# Selected configuration interaction with a rigorous bound on everything left out: 5 electrons in 5 orbitals of CH₂=CH···H···CH₂CH₃ with H1 1.08 Å from C2 and 2.38 Å from C7

The reacting complex CH₂=CH···H···CH₂CH₃, with H1 1.08 Å from C2 and 2.38 Å from C7, in a straight line. Bond lengths in Å: C2–C3 1.32. We keep 5 electrons in 5 localized ROHF/6-31G* orbitals of the doublet, and freeze the other 28. Filled in the mean field: 1 = σ(H1–C2), 2 = π(C2–C3). Half filled: 3 = sp(C7). Empty: 4 = π*(C2–C3), 5 = σ*(H1–C2). The exchange integrals (pq|pq) listed below are rounded up, to keep the repulsion positive.

H = Σ h_pq E_pq + ½ Σ (pq|rs) (E_pq E_rs − δ_qr E_ps), where E_pq = a†_p↑ a_q↑ + a†_p↓ a_q↓. It is defined by these rounded integrals, in millihartree, with h_pq = h_qp and (pq|rs) = (qp|rs) = (rs|pq). Any others are zero.
h11 = −2315, h22 = −1694, h33 = −1162, h44 = −1445, h55 = −1382, h13 = 53, h15 = 89, h24 = −219, h35 = −105
(11|11) = 699, (11|22) = 369, (11|33) = 229, (11|44) = 398, (11|55) = 648, (22|22) = 455, (22|33) = 150, (22|44) = 465, (22|55) = 367, (33|33) = 576, (33|44) = 152, (33|55) = 247, (44|44) = 502, (44|55) = 396, (55|55) = 652
(12|12) = 17, (13|13) = 7, (14|14) = 25, (15|15) = 157, (23|23) = 1, (24|24) = 136, (25|25) = 12, (34|34) = 1, (35|35) = 13, (45|45) = 19
(11|13) = −37, (11|15) = 1, (11|24) = 110, (11|35) = 36, (22|13) = −21, (22|15) = −71, (22|24) = −1, (22|35) = 25, (33|13) = 24, (33|15) = 38, (33|24) = 19, (33|35) = −48, (44|13) = −25, (44|15) = −84, (44|24) = 1, (44|35) = 27, (55|13) = −28, (55|15) = 17, (55|24) = 107, (55|35) = 35
(12|14) = 20, (12|23) = −2, (12|25) = −12, (12|34) = −2, (12|45) = −15, (13|15) = 15, (13|24) = −9, (13|35) = −5, (14|23) = −2, (14|25) = −14, (14|34) = −3, (14|45) = −19, (15|24) = −35, (15|35) = −10, (23|25) = 2, (23|45) = 2, (24|35) = 9, (25|34) = 2, (25|45) = 14, (34|45) = 3

Proved bounds are rounded outwards, and the gaps between them come from the printed numbers. Means, estimates and other approximate numbers below are rounded one at a time, so a list of them can miss its exact total in the last digit, and one that shows as zero may just be small.

Let E be the lowest energy of 5 electrons with total spin 1/2. Diagonalizing H among a few configurations gives an upper bound, and second-order perturbation theory estimates what the others add. The aim is to turn that estimate into a lower bound, without using any matrix element between two of the others. Write n1 = E_11, T12 = E_12 + E_21 and so on.

## A cheap bound that depends only on the occupations

Let δn = n − (2, 2, 1, 0, 0), and let X_pq be δn_p for p = q and T_pq for p < q. Let W = ½ Σ (pq|rs) X_pq X_rs, summed over p ≤ q and r ≤ s. Then H − W is a one-electron operator, which is h plus the mean field's Hartree potential, less its Hartree energy and the self-interaction ½ Σ (pr|rq) E_pq:
H − W = −6175 − 402.5 δn1 − 206.5 δn2 − 127 δn3 + 91.5 δn4 + 468.5 δn5 − 25 T13 − 4 T15 + T24 − 34.5 T35
Completing the square on each T in W leaves a screened repulsion between the δn alone. Rounded, with its diagonal lowered until an exact Cholesky factorization shows that W − W′ is a sum of squares, it is
W′ = 201 δn1² + 182.5 δn2² + 182 δn3² + 191.5 δn4² + 210.5 δn5² + 285 δn1 δn2 + 362 δn1 δn3 + 298 δn1 δn4 + 392 δn1 δn5 + 268 δn2 δn3 + 363 δn2 δn4 + 305 δn2 δn5 + 282 δn3 δn4 + 363 δn3 δn5 + 324 δn4 δn5
Squaring a_p ± a_q and its adjoint shows that ±T_pq is at most n_p + n_q, at most 4 − n_p − n_q, and so at most 2. Bound each T in H − W by the first of these if the mean field puts fewer than two electrons in p and q, by the second if it puts more, and otherwise by 2. Then H ≥ M, where
M = −6244.5 − 377.5 δn1 − 206.5 δn2 − 136.5 δn3 + 91.5 δn4 + 434 δn5 + W′

From here on, write the occupations in a row, and measure energies from that of the mean-field determinant 22100, which is −5834. M is −410.5 there, so it is a poor bound by itself. But it is positive for most occupations, and only five of the 51 ways to occupy the orbitals with this spin have M ≤ 0:
22100: −410.5, 22010: −91, 21200: −244, 21110: −101.5, 12200: −148.5

## Completing the square on the coupling

Let P project on some chosen occupations, with all their spin couplings, and Q on the rest. Take an energy L below the M of all the rest, and let D = Q (M − L) Q and C = Q H P. Then
H − L = (D + C)† D⁻¹ (D + C) + Q (H − M) Q + [P (H − L) P − C† D⁻¹ C].
The first two terms are nonnegative, so E ≥ L whenever the small matrix in brackets is. That matrix is second-order perturbation theory, with M in its denominators in place of the true energies. In each round below, the matrix in brackets was checked to be positive in exact arithmetic, and the upper bound, which is the lowest eigenvalue of PHP rounded up, was checked too. We stop if the two bounds differ by less than 1 millihartree plus 12% of the upper bound's size. Start with P as the occupations just listed.

## Round 1

P has six states. The upper bound is 0.0, and the highest L that works is −83.7. The lowest eigenvector x of the matrix in brackets has its main weights of about 1.00 on 22100.
For the main occupations outside P, the table shows the length v of the part of Hx that has them, the mean energy H̄ of that part, and how much it lowers the energy of x in perturbation theory and in the bound. The table has up to ten of them, those for which its last column is largest.

| occupations | v | H̄ | M | v²/(H̄ − L) | v²/(M − L) |
| --- | --- | --- | --- | --- | --- |
| 21011 | 11.6 | 1353 | 503.5 | 0.1 | 0.2 |
| 20120 | 136.0 | 649 | 229.5 | 25.2 | 59.1 |
| 20102 | 12.1 | 1839 | 1222.5 | 0.1 | 0.1 |
| 12101 | 7.2 | 761 | 420.5 | 0.1 | 0.1 |
| 12002 | 9.9 | 1778 | 1048.5 | 0.1 | 0.1 |
| 11210 | 12.8 | 1019 | 161.5 | 0.1 | 0.7 |
| 11111 | 61.0 | 1421 | 735.5 | 2.5 | 4.5 |
| 02201 | 15.4 | 1572 | 693.5 | 0.1 | 0.3 |
| 02120 | 24.8 | 1541 | 905.5 | 0.4 | 0.6 |
| 02102 | 156.9 | 1851 | 1290.5 | 12.7 | 17.9 |

Summed over everything outside P, with unrounded values, the energy of x is lowered by about 41.4 in perturbation theory and by 83.7 in the bound.
In the table, the difference is largest for 20120, so move that into P.

## Round 2

P has seven states. The upper bound is −27.3, and the highest L that works is −50.8. The lowest eigenvector x of the matrix in brackets has its main weights of about 0.96 on 22100 and 0.04 on 20120.

| occupations | v | H̄ | M | v²/(H̄ − L) | v²/(M − L) |
| --- | --- | --- | --- | --- | --- |
| 21011 | 9.4 | 1343 | 503.5 | 0.1 | 0.2 |
| 20102 | 8.3 | 1839 | 1222.5 | 0.0 | 0.1 |
| 12101 | 7.2 | 761 | 420.5 | 0.1 | 0.1 |
| 12002 | 9.7 | 1778 | 1048.5 | 0.1 | 0.1 |
| 11210 | 10.7 | 1008 | 161.5 | 0.1 | 0.5 |
| 11111 | 53.0 | 1351 | 735.5 | 2.0 | 3.6 |
| 02201 | 15.2 | 1572 | 693.5 | 0.1 | 0.3 |
| 02120 | 21.2 | 1541 | 905.5 | 0.3 | 0.5 |
| 02102 | 154.0 | 1851 | 1290.5 | 12.5 | 17.7 |
| 00122 | 29.8 | 2502 | 1954.5 | 0.3 | 0.4 |

Summed over everything outside P, with unrounded values, the energy of x is lowered by about 15.6 in perturbation theory and by 23.5 in the bound.
In the table, the difference is largest for 11111 and 02102, so move those into P.

## Round 3

P has 13 states. The upper bound is −41.8, and the highest L that works is −45.1. The lowest eigenvector x of the matrix in brackets has its main weights of about 0.95 on 22100 and 0.04 on 20120.

Summed over everything outside P, with unrounded values, the energy of x is lowered by about 1.8 in perturbation theory and by 3.5 in the bound.
The two bounds are now close, so stop here.

## Result

So −5879.1 ≤ E ≤ −5875.8 is proved for this Hamiltonian. The window is 3.3 millihartree wide, against the 41.8 by which the upper bound lies below the mean-field determinant. Diagonalizing in floating point gives E ≈ −5877.5, which isn't part of the proof.

# The same method for 5 electrons in 5 orbitals of CH₂=CH···H···CH₂CH₃ with H1 1.31 Å from C2 and 1.32 Å from C7

The reacting complex CH₂=CH···H···CH₂CH₃, with H1 1.31 Å from C2 and 1.32 Å from C7, in a straight line. We keep 5 electrons in 5 localized ROHF/6-31G* orbitals of the doublet, and freeze the other 28. Filled in the mean field: 1 = σ(C2–H1–C7), 2 = π(C2–C3). Half filled: 3 = sp(C2) − sp(C7). Empty: 4 = π*(C2–C3), 5 = σ*(C2–H1–C7). The exchange integrals (pq|pq) listed below are rounded up, to keep the repulsion positive.

H = Σ h_pq E_pq + ½ Σ (pq|rs) (E_pq E_rs − δ_qr E_ps), where E_pq = a†_p↑ a_q↑ + a†_p↓ a_q↓. It is defined by these rounded integrals, in millihartree, with h_pq = h_qp and (pq|rs) = (qp|rs) = (rs|pq). Any others are zero.
h11 = −2199, h22 = −1701, h33 = −1650, h44 = −1448, h55 = −1263, h13 = −161, h15 = 91, h24 = −203, h35 = −194
(11|11) = 570, (11|22) = 303, (11|33) = 449, (11|44) = 322, (11|55) = 575, (22|22) = 456, (22|33) = 283, (22|44) = 465, (22|55) = 305, (33|33) = 438, (33|44) = 300, (33|55) = 463, (44|44) = 502, (44|55) = 326, (55|55) = 618
(12|12) = 9, (13|13) = 127, (14|14) = 13, (15|15) = 122, (23|23) = 9, (24|24) = 136, (25|25) = 7, (34|34) = 14, (35|35) = 105, (45|45) = 11
(11|13) = 18, (11|15) = −90, (11|24) = 78, (11|35) = 26, (22|13) = 85, (22|15) = 23, (22|24) = −2, (22|35) = 83, (33|13) = −18, (33|15) = 10, (33|24) = 65, (33|35) = −15, (44|13) = 97, (44|15) = 29, (44|24) = 2, (44|35) = 95, (55|13) = 2, (55|15) = −97, (55|24) = 80, (55|35) = 15
(12|14) = 10, (12|23) = 8, (12|25) = 6, (12|34) = 10, (12|45) = 8, (13|15) = 16, (13|24) = 35, (13|35) = 102, (14|23) = 9, (14|25) = 7, (14|34) = 13, (14|45) = 10, (15|24) = 12, (15|35) = 2, (23|25) = 7, (23|34) = 10, (23|45) = 8, (24|35) = 34, (25|34) = 8, (25|45) = 8, (34|45) = 11

Let E be the lowest energy of 5 electrons with total spin 1/2.

## A cheap bound that depends only on the occupations

Let δn = n − (2, 2, 1, 0, 0), and let X_pq be δn_p for p = q and T_pq for p < q. Let W = ½ Σ (pq|rs) X_pq X_rs, summed over p ≤ q and r ≤ s. Then H − W is a one-electron operator, which is h plus the mean field's Hartree potential, less its Hartree energy and the self-interaction ½ Σ (pr|rq) E_pq:
H − W = −6307.5 − 424.5 δn1 − 208.5 δn2 − 94.5 δn3 + 88 δn4 + 528.5 δn5 + 15.5 T13 + 1.5 T15 − 8 T35
Completing the square on each T in W leaves a screened repulsion between the δn alone. Rounded, with its diagonal lowered until an exact Cholesky factorization shows that W − W′ is a sum of squares, it is
W′ = 222.5 δn1² + 188.5 δn2² + 197 δn3² + 200 δn4² + 239.5 δn5² + 318 δn1 δn2 + 418 δn1 δn3 + 338 δn1 δn4 + 446 δn1 δn5 + 311 δn2 δn3 + 377 δn2 δn4 + 331 δn2 δn5 + 329 δn3 δn4 + 426 δn3 δn5 + 355 δn4 δn5
Squaring a_p ± a_q and its adjoint shows that ±T_pq is at most n_p + n_q, at most 4 − n_p − n_q, and so at most 2. Bound each T in H − W by the first of these if the mean field puts fewer than two electrons in p and q, by the second if it puts more, and otherwise by 2. Then H ≥ M, where
M = −6334 − 409 δn1 − 208.5 δn2 − 87 δn3 + 88 δn4 + 520.5 δn5 + W′

From here on, write the occupations in a row, and measure energies from that of the mean-field determinant 22100, which is −5902. M is −432 there, so it is a poor bound by itself. But it is positive for most occupations, and only five of the 51 ways to occupy the orbitals with this spin have M ≤ 0:
22100: −432, 22010: −189, 21200: −236, 21110: −124, 12200: −108.5

## Completing the square on the coupling

In each round below, the matrix in brackets was checked to be positive in exact arithmetic, and the upper bound, which is the lowest eigenvalue of PHP rounded up, was checked too. Start with P as the occupations just listed.

## Round 1

P has six states. The upper bound is −0.7, and the highest L that works is −106.3. The lowest eigenvector x of the matrix in brackets has its main weights of about 0.99 on 22100.

| occupations | v | H̄ | M | v²/(H̄ − L) | v²/(M − L) |
| --- | --- | --- | --- | --- | --- |
| 21011 | 42.8 | 1134 | 500 | 1.5 | 3.0 |
| 20201 | 7.3 | 1340 | 751 | 0.0 | 0.1 |
| 20120 | 136.5 | 649 | 207 | 24.7 | 59.5 |
| 12101 | 126.7 | 1082 | 513.5 | 13.5 | 25.9 |
| 12020 | 12.5 | 1179 | 543.5 | 0.1 | 0.2 |
| 11210 | 45.2 | 806 | 197.5 | 2.2 | 6.7 |
| 11111 | 24.4 | 1337 | 825.5 | 0.4 | 0.6 |
| 02201 | 14.4 | 1369 | 844 | 0.1 | 0.2 |
| 02120 | 12.4 | 1643 | 900 | 0.1 | 0.2 |
| 02102 | 121.5 | 1982 | 1491 | 7.1 | 9.2 |

Summed over everything outside P, with unrounded values, the energy of x is lowered by about 49.9 in perturbation theory and by 105.8 in the bound.
In the table, the difference is largest for 20120 and 12101, so move those into P.

## Round 2

P has nine states. The upper bound is −41.8, and the highest L that works is −61.5. The lowest eigenvector x of the matrix in brackets has its main weights of about 0.95 on 22100 and 0.03 on 20120.

| occupations | v | H̄ | M | v²/(H̄ − L) | v²/(M − L) |
| --- | --- | --- | --- | --- | --- |
| 22001 | 5.5 | 690 | 186 | 0.0 | 0.1 |
| 21011 | 28.9 | 1113 | 500 | 0.7 | 1.5 |
| 12020 | 9.2 | 1179 | 543.5 | 0.1 | 0.1 |
| 11210 | 31.7 | 776 | 197.5 | 1.2 | 3.9 |
| 11111 | 24.9 | 1272 | 825.5 | 0.5 | 0.7 |
| 10220 | 8.4 | 1021 | 526.5 | 0.1 | 0.1 |
| 10121 | 39.5 | 1733 | 1160.5 | 0.9 | 1.3 |
| 02201 | 11.7 | 1369 | 844 | 0.1 | 0.2 |
| 02102 | 133.0 | 1982 | 1491 | 8.7 | 11.4 |
| 00122 | 22.8 | 2639 | 2146 | 0.2 | 0.2 |

Summed over everything outside P, with unrounded values, the energy of x is lowered by about 12.5 in perturbation theory and by 19.8 in the bound.
In the table, the difference is largest for 21011, 11210 and 02102, so move those into P.

## Round 3

P has 14 states. The upper bound is −52.3, and the highest L that works is −55.9. The lowest eigenvector x of the matrix in brackets has its main weights of about 0.94 on 22100 and 0.04 on 20120.

Summed over everything outside P, with unrounded values, the energy of x is lowered by about 2.5 in perturbation theory and by 3.7 in the bound.
The two bounds are now close, so stop here.

## Result

So −5957.9 ≤ E ≤ −5954.3 is proved for this Hamiltonian. The window is 3.6 millihartree wide, against the 52.3 by which the upper bound lies below the mean-field determinant. Diagonalizing in floating point gives E ≈ −5956.8, which isn't part of the proof.

# The same method for 5 electrons in 5 orbitals of CH₂=CH···H···CH₂CH₃ with H1 2.37 Å from C2 and 1.09 Å from C7

The reacting complex CH₂=CH···H···CH₂CH₃, with H1 2.37 Å from C2 and 1.09 Å from C7, in a straight line. Bond lengths in Å: C2–C3 1.32. We keep 5 electrons in 5 localized ROHF/6-31G* orbitals of the doublet, and freeze the other 28. Filled in the mean field: 1 = σ(H1–C7), 2 = π(C2–C3). Half filled: 3 = sp(C2). Empty: 4 = π*(C2–C3), 5 = σ*(H1–C7). The exchange integrals (pq|pq) listed below are rounded up, to keep the repulsion positive.

H = Σ h_pq E_pq + ½ Σ (pq|rs) (E_pq E_rs − δ_qr E_ps), where E_pq = a†_p↑ a_q↑ + a†_p↓ a_q↓. It is defined by these rounded integrals, in units of 5 millihartree, with h_pq = h_qp and (pq|rs) = (qp|rs) = (rs|pq). Any others are zero.
h11 = −379, h22 = −313, h33 = −336, h44 = −259, h55 = −201, h13 = −4, h15 = −20, h24 = −28, h35 = 2
(11|11) = 138, (11|22) = 34, (11|33) = 47, (11|44) = 34, (11|55) = 127, (22|22) = 92, (22|33) = 80, (22|44) = 93, (22|55) = 35, (33|33) = 118, (33|44) = 86, (33|55) = 49, (44|44) = 100, (44|55) = 36, (55|55) = 128
(13|13) = 2, (15|15) = 32, (23|23) = 4, (24|24) = 28, (25|25) = 1, (34|34) = 6, (35|35) = 3, (45|45) = 1
(11|13) = −8, (11|15) = 2, (11|24) = 5, (11|35) = 6, (22|13) = 3, (22|15) = 4, (22|35) = −6, (33|13) = 6, (33|15) = 8, (33|24) = 21, (33|35) = −10, (44|13) = 4, (44|15) = 5, (44|24) = 1, (44|35) = −7, (55|13) = −6, (55|15) = 4, (55|24) = 5, (55|35) = 6
(13|15) = 3, (13|24) = 1, (13|35) = −1, (15|24) = 1, (15|35) = −2, (23|34) = 4, (23|45) = −1, (24|35) = −3, (25|34) = −1, (34|45) = −1

Let E be the lowest energy of 5 electrons with total spin 1/2.

## A cheap bound that depends only on the occupations

Let δn = n − (2, 2, 1, 0, 0), and let X_pq be δn_p for p = q and T_pq for p < q. Let W = ½ Σ (pq|rs) X_pq X_rs, summed over p ≤ q and r ≤ s. Then H − W is a one-electron operator, which is h plus the mean field's Hartree potential, less its Hartree energy and the self-interaction ½ Σ (pr|rq) E_pq:
H − W = −1174.5 − 74 δn1 − 43.5 δn2 − 30.5 δn3 + 13.5 δn4 + 89.5 δn5 − 6 T13 − 2.5 T15 + 0.5 T24 − 7 T35
Completing the square on each T in W leaves a screened repulsion between the δn alone. Rounded, with its diagonal lowered until an exact Cholesky factorization shows that W − W′ is a sum of squares, it is
W′ = 45.5 δn1² + 38.5 δn2² + 37 δn3² + 39.5 δn4² + 46.5 δn5² + 53 δn1 δn2 + 73 δn1 δn3 + 58 δn1 δn4 + 88 δn1 δn5 + 61 δn2 δn3 + 76 δn2 δn4 + 53 δn2 δn5 + 62 δn3 δn4 + 72 δn3 δn5 + 58 δn4 δn5
Squaring a_p ± a_q and its adjoint shows that ±T_pq is at most n_p + n_q, at most 4 − n_p − n_q, and so at most 2. Bound each T in H − W by the first of these if the mean field puts fewer than two electrons in p and q, by the second if it puts more, and otherwise by 2. Then H ≥ M, where
M = −1193.5 − 68 δn1 − 43.5 δn2 − 31.5 δn3 + 13.5 δn4 + 82.5 δn5 + W′

From here on, write the occupations in a row, and measure energies from that of the mean-field determinant 22100, which is −1106. M is −87.5 there, so it is a poor bound by itself. But it is positive for most occupations, and only six of the 51 ways to occupy the orbitals with this spin have M ≤ 0:
22100: −87.5, 22010: −28, 21200: −61, 21110: −28.5, 20210: 0, 12200: −41.5

## Completing the square on the coupling

In each round below, the matrix in brackets was checked to be positive in exact arithmetic, and the upper bound, which is the lowest eigenvalue of PHP rounded up, was checked too. Start with P as the occupations just listed.

## Round 1

P has seven states. The upper bound is −0.58, and the highest L that works is −19.86. The lowest eigenvector x of the matrix in brackets has its main weights of about 0.98 on 22100 and 0.02 on 21110.

| occupations | v | H̄ | M | v²/(H̄ − L) | v²/(M − L) |
| --- | --- | --- | --- | --- | --- |
| 22001 | 0.86 | 178.0 | 38 | 0.00 | 0.01 |
| 21011 | 3.52 | 258.4 | 101 | 0.04 | 0.10 |
| 20120 | 28.40 | 126.0 | 34.5 | 5.53 | 14.84 |
| 12101 | 2.63 | 184.2 | 67 | 0.03 | 0.08 |
| 12002 | 1.95 | 347.0 | 198.5 | 0.01 | 0.02 |
| 11210 | 1.66 | 203.7 | 13.5 | 0.01 | 0.08 |
| 11111 | 1.96 | 289.8 | 126 | 0.01 | 0.03 |
| 02201 | 3.03 | 293.0 | 115 | 0.03 | 0.07 |
| 02102 | 31.72 | 351.0 | 229.5 | 2.71 | 4.03 |
| 01112 | 4.04 | 394.9 | 288.5 | 0.04 | 0.05 |

Summed over everything outside P, with unrounded values, the energy of x is lowered by about 8.43 in perturbation theory and by 19.32 in the bound.
In the table, the difference is largest for 20120, so move that into P.

## Round 2

P has eight states. The upper bound is −6.64, and the highest L that works is −11.16. The lowest eigenvector x of the matrix in brackets has its main weights of about 0.94 on 22100 and 0.04 on 20120.

| occupations | v | H̄ | M | v²/(H̄ − L) | v²/(M − L) |
| --- | --- | --- | --- | --- | --- |
| 22001 | 0.82 | 178.0 | 38 | 0.00 | 0.01 |
| 21011 | 2.84 | 253.2 | 101 | 0.03 | 0.07 |
| 12101 | 2.62 | 183.9 | 67 | 0.04 | 0.09 |
| 12002 | 1.90 | 347.0 | 198.5 | 0.01 | 0.02 |
| 11210 | 1.36 | 203.6 | 13.5 | 0.01 | 0.08 |
| 11111 | 1.51 | 289.5 | 126 | 0.01 | 0.02 |
| 02201 | 2.98 | 293.0 | 115 | 0.03 | 0.07 |
| 02102 | 31.07 | 351.0 | 229.5 | 2.67 | 4.01 |
| 01112 | 3.67 | 395.3 | 288.5 | 0.03 | 0.04 |
| 00122 | 6.58 | 481.0 | 351.5 | 0.09 | 0.12 |

Summed over everything outside P, with unrounded values, the energy of x is lowered by about 2.92 in perturbation theory and by 4.54 in the bound.
In the table, the difference is largest for 02102, so move that into P.

## Round 3

P has nine states. The upper bound is −9.32, and the highest L that works is −10.03. The lowest eigenvector x of the matrix in brackets has its main weights of about 0.93 on 22100 and 0.04 on 20120.

Summed over everything outside P, with unrounded values, the energy of x is lowered by about 0.38 in perturbation theory and by 0.75 in the bound.
The two bounds are now close, so stop here.

## Result

So −1116.03 ≤ E ≤ −1115.32 is proved for this Hamiltonian. The window is 0.71 wide (about 3.5 millihartree), against the 9.32 by which the upper bound lies below the mean-field determinant. Diagonalizing in floating point gives E ≈ −1115.70, which isn't part of the proof.